Testing seven moments of three boson modes

The a are boson annihilation operators. Does any state have these means?
  (a) ⟨a₂†a₂⟩ = 0.95, ⟨a₃†a₃⟩ = 0, ⟨a₃†²a₂⟩ = 0.2, ⟨a₂†a₃†a₁⟩ = 1.1, ⟨a₂†²a₁a₃⟩ = 0, ⟨a₁†a₂†a₁a₂⟩ = 0.3, ⟨a₂†a₃†a₂a₃⟩ = 0.5
  (b) ⟨a₂†a₂⟩ = 0.25, ⟨a₃†a₃⟩ = 0.1, ⟨a₃†²a₂⟩ = −0.4, ⟨a₂†a₃†a₁⟩ = −0.1, ⟨a₂†²a₁a₃⟩ = 0.3, ⟨a₁†a₂†a₁a₂⟩ = 0.15, ⟨a₂†a₃†a₂a₃⟩ = 0.15
  (c) ⟨a₂†a₂⟩ = 0.5, ⟨a₃†a₃⟩ = 0.4, ⟨a₃†²a₂⟩ = −0.4, ⟨a₂†a₃†a₁⟩ = 0.5, ⟨a₂†²a₁a₃⟩ = 0.4, ⟨a₁†a₂†a₁a₂⟩ = 0.5, ⟨a₂†a₃†a₂a₃⟩ = 0
  (d) ⟨a₂†a₂⟩ = 1.36, ⟨a₃†a₃⟩ = 0.28, ⟨a₃†²a₂⟩ = −0.4, ⟨a₂†a₃†a₁⟩ = −0.56, ⟨a₂†²a₁a₃⟩ = −0.8, ⟨a₁†a₂†a₁a₂⟩ = 0.14, ⟨a₂†a₃†a₂a₃⟩ = 0.44

(a) For A = x₁·a₃† + x₂·a₁†a₂ + x₃·a₂†a₃ with real x, every state has ⟨A†A⟩ = xᵀMx ≥ 0. Here Mᵢⱼ is the real part of ⟨Oᵢ†Oⱼ⟩, for the operators O in A. The given means are real, so the adjoint of each operator has the same mean:
  M₁₁ = 1 + ⟨a₃†a₃⟩; M₁₂ = ⟨a₂†a₃†a₁⟩; M₁₃ = ⟨a₃†²a₂⟩
  M₂₂ = ⟨a₂†a₂⟩ + ⟨a₁†a₂†a₁a₂⟩; M₂₃ = ⟨a₂†²a₁a₃⟩
  M₃₃ = ⟨a₃†a₃⟩ + ⟨a₂†a₃†a₂a₃⟩
With the given numbers, M = [[1, 1.1, 0.2], [1.1, 1.25, 0], [0.2, 0, 0.5]]. No principal 2 × 2 minor is negative. Completing squares,
  20xᵀMx = (2/5)(2x₁ + 5x₃)² + (1/25)(22x₁ + 25x₂)² − (24/25)x₁².

The squared forms are independent, so a negative coefficient makes xᵀMx negative for some x, and no state has these means. For example, A = 2a₃† − 2a₁†a₂ − a₂†a₃ demands 4 + 4⟨a₂†a₂⟩ + 5⟨a₃†a₃⟩ − 8⟨a₂†a₃†a₁⟩ − 4⟨a₃†²a₂⟩ + 4⟨a₂†²a₁a₃⟩ + 4⟨a₁†a₂†a₁a₂⟩ + ⟨a₂†a₃†a₂a₃⟩ ≥ 0, but 4 + 4·0.95 − 8·1.1 − 4·0.2 + 4·0.3 + 0.5 = −0.1.

(b) With the given numbers, M = [[1.1, −0.1, −0.4], [−0.1, 0.4, 0.3], [−0.4, 0.3, 0.25]]. Completing squares,
  20xᵀMx = (1/2)(−x₁ + 4x₂ + 3x₃)² + (1/2)(−13x₁ + x₃)² − 63x₁².

No state has these means: A = a₃† − a₁†a₂ + 2a₂†a₃ demands 1 + ⟨a₂†a₂⟩ + 5⟨a₃†a₃⟩ − 2⟨a₂†a₃†a₁⟩ + 4⟨a₃†²a₂⟩ − 4⟨a₂†²a₁a₃⟩ + ⟨a₁†a₂†a₁a₂⟩ + 4⟨a₂†a₃†a₂a₃⟩ ≥ 0, but 1 + 0.25 + 5·0.1 − 2·(−0.1) + 4·(−0.4) − 4·0.3 + 0.15 + 4·0.15 = −0.1.

(c) With the given numbers, M = [[1.4, 0.5, −0.4], [0.5, 1, 0.4], [−0.4, 0.4, 0.4]]. Completing squares,
  10xᵀMx = 4(−x₁ + x₂ + x₃)² + (3/2)(3x₁ + 2x₂)² − (7/2)x₁².

No state has these means: A = a₃† − a₁†a₂ + 2a₂†a₃ demands 1 + ⟨a₂†a₂⟩ + 5⟨a₃†a₃⟩ − 2⟨a₂†a₃†a₁⟩ + 4⟨a₃†²a₂⟩ − 4⟨a₂†²a₁a₃⟩ + ⟨a₁†a₂†a₁a₂⟩ + 4⟨a₂†a₃†a₂a₃⟩ ≥ 0, but 1 + 0.5 + 5·0.4 − 2·0.5 + 4·(−0.4) − 4·0.4 + 0.5 = −0.2.

(d) With the given numbers, M = [[1.28, −0.56, −0.4], [−0.56, 1.5, −0.8], [−0.4, −0.8, 0.72]]. Completing squares,
  50xᵀMx = (4/9)(−5x₁ − 10x₂ + 9x₃)² + (4/1071)(119x₁ − 113x₂)² − (2039/119)x₂².

No state has these means: A = a₃† + a₁†a₂ + a₂†a₃ demands 1 + ⟨a₂†a₂⟩ + 2⟨a₃†a₃⟩ + 2⟨a₂†a₃†a₁⟩ + 2⟨a₃†²a₂⟩ + 2⟨a₂†²a₁a₃⟩ + ⟨a₁†a₂†a₁a₂⟩ + ⟨a₂†a₃†a₂a₃⟩ ≥ 0, but 1 + 1.36 + 2·0.28 + 2·(−0.56) + 2·(−0.4) + 2·(−0.8) + 0.14 + 0.44 = −0.02.